How many s, p, d and f electrons does Ta⁴⁰⁺ have?

Ta⁴⁰⁺ (arsenic-like tantalum) has 33 electrons and a fixed nucleus, with H = Σᵢ(−½∇ᵢ² − 73/rᵢ) + W (continuum, nonrelativistic, atomic units), where W sums 1/rᵢⱼ over 528 pairs. Let n count the electrons with orbital angular momentum l. Bound ⟨n⟩ in an exact ground state, of energy E.

Bounds are rounded outwards (lower ones down, upper ones up). The gap and percentages come from the printed numbers.

The Hartree–Fock determinant [Ar] 3d¹⁰ 4s² 4p³ ⁴S° gives E ≤ −13795. So for any number t, a lower bound L on H + tn gives, in the ground state, t⟨n⟩ ≥ L − E ≥ L + 13795. Smearing the 33 electrons to Gaussians of width s lowers their repulsion, and their difference from a screening charge (charges q shaped like exp(−r²/a²)) has a positive Coulomb energy. Dropping that square gives Onsager's inequality W ≥ Σᵢu(rᵢ) − D, with u(r) = maxₛ[Σq erf(r/√(a² + s²))/r − 1/(√(2π)s)] and D = ΣΣqq′/√(π(a² + a′²)). That leaves independent electrons, whose lowest levels we add up. At t = 0, (q, a) = (1.7, 0.02), (5.7, 0.057), (17, 0.15), (8.6, 0.35) gives D ≤ 2852.14 (the unrounded sum of self-energies near 57.6, 227, 769, 84.3 and cross terms near 181, 215, 47.1, 681, 156, 433). At a few radii, with one term for each Gaussian and the smeared electron's self-energy last, adding the terms as rounded:

r | best s | u(r) | screened charge 73 − ru
0.01 | 0.014 | 74 + 109 + 127 + 28 − 28 = 310 | 69.9
0.02 | 0.016 | 62 + 105 + 126 + 28 − 25 = 296 | 67.1
0.05 | 0.025 | 33.1 + 84.8 + 121.7 + 27.5 − 16.0 = 251.1 | 60.4
0.1 | 0.040 | 17.0 + 54.6 + 108.4 + 26.8 − 10.0 = 196.8 | 53.3
0.2 | 0.069 | 8.5 + 28.5 + 77.6 + 24.6 − 5.8 = 133.4 | 46.3
0.5 | 0.19 | 3.40 + 11.40 + 33.88 + 15.90 − 2.10 = 62.48 | 41.8
1 | 0.44 | 1.70 + 5.69 + 16.96 + 8.50 − 0.91 = 31.94 | 41.1

Lower bounds on the filled levels of −½∇² − 73/r + u are 1s² −2370.49, 2s² −450.31, 2p⁶ −436.01, 3s² −153.84, 3p⁶ −147.17, 3d¹⁰ −134.60, 4s² −74.08, 4p³ −71.14, so E ≥ −11155.94 − 2852.14 ≥ −14009. That gap, 214 or 1.6% of the upper bound's size, gets divided by t, so t can't be small, while a large t distorts the atom.

The term tn shifts every level of one l by t, so t > 0 bounds the count from below and t < 0 from above. Each time the screening is refitted and the levels are refilled. An l that the determinant leaves empty is only lowered. The table has the best t of a round series, and, if that gives information, a smaller and a larger one.

l | t | L | count
s | 150 | −13231 | ≥ 3.7
s | 300 | −12631 | ≥ 3.8
s | 700 | −11647 | ≥ 3.0
s | −50 | −14460 | ≤ 13.3
s | −100 | −15010 | ≤ 12.2
s | −200 | −16762 | ≤ 14.9
p | 30 | −13633 | ≥ 5.4
p | 70 | −13153 | ≥ 9.1
p | 150 | −12592 | ≥ 8.0
p | −50 | −14853 | ≤ 21.2
p | −100 | −15747 | ≤ 19.6
p | −200 | −18449 | ≤ 23.3
d | 30 | −13709 | ≥ 2.8
d | 70 | −13322 | ≥ 6.7
d | 150 | −13236 | ≥ 3.7
d | −30 | −14426 | ≤ 21.1
d | −70 | −15026 | ≤ 17.6
d | −150 | −16654 | ≤ 19.1
f | −30 | −14095 | ≤ 10.0
f | −70 | −14295 | ≤ 7.2
f | −150 | −15540 | ≤ 11.7

With the s levels lowered by 100, (q, a) = (1.9, 0.021), (6.7, 0.062), (19, 0.17), (5.1, 0.54) gives D ≤ 2759.17 and, per electron, the lower bounds 1s² −2473.40, 2s² −553.63, 2p⁶ −439.28, 3s² −256.62, 4s² −176.02, 3p⁶ −150.00, 5s² −144.67, 3d¹⁰ −137.62, 6s −129.43, so H + tn ≥ −12249.99 − 2759.17 ≥ −15010. Compared with t = 0, the filling has 2 more in 5s and 1 more in 6s, with 3 fewer in 4p. Hence the s count is ≤ (−15010 + 13795)/(−100) ≤ 12.2.

With the p levels lowered by 100, (q, a) = (1.7, 0.02), (6.3, 0.058), (15.2, 0.16), (9.5, 0.43) gives D ≤ 2556.28 and, per electron, the lower bounds 1s² −2384.26, 2p⁶ −549.16, 2s² −463.12, 3p⁶ −255.42, 4p⁶ −174.79, 3s² −161.70, 3d⁹ −143.99, so H + tn ≥ −13190.29 − 2556.28 ≥ −15747. Compared with t = 0, the filling has 3 more in 4p, with 1 fewer in 3d and 2 fewer in 4s. Hence the p count is ≤ (−15747 + 13795)/(−100) ≤ 19.6.

With the d levels lowered by 70, (q, a) = (1.7, 0.02), (5.9, 0.059), (16.4, 0.15), (8.9, 0.33) gives D ≤ 2853.78 and, per electron, the lower bounds 1s² −2371.70, 2s² −450.25, 2p⁶ −436.10, 3d¹⁰ −204.34, 3s² −153.63, 3p⁶ −146.97, 4d⁵ −135.81, so H + tn ≥ −12172.03 − 2853.78 ≥ −15026. Compared with t = 0, the filling has 5 more in 4d, with 2 fewer in 4s and 3 fewer in 4p. Hence the d count is ≤ (−15026 + 13795)/(−70) ≤ 17.6.

Taking the best rows, and that each count lies between 0 and 33:

l | determinant | certified
s | 2 + 2 + 2 + 2 | 3.8 to 12.2
p | 6 + 6 + 3 | 9.1 to 19.6
d | 10 | 6.7 to 17.6
f | 0 | 0.0 to 7.2

The lower bounds account for 19.6 of the 33 electrons, or 59%. The table shows a positive mean count for s, p and d, and leaves that open for f.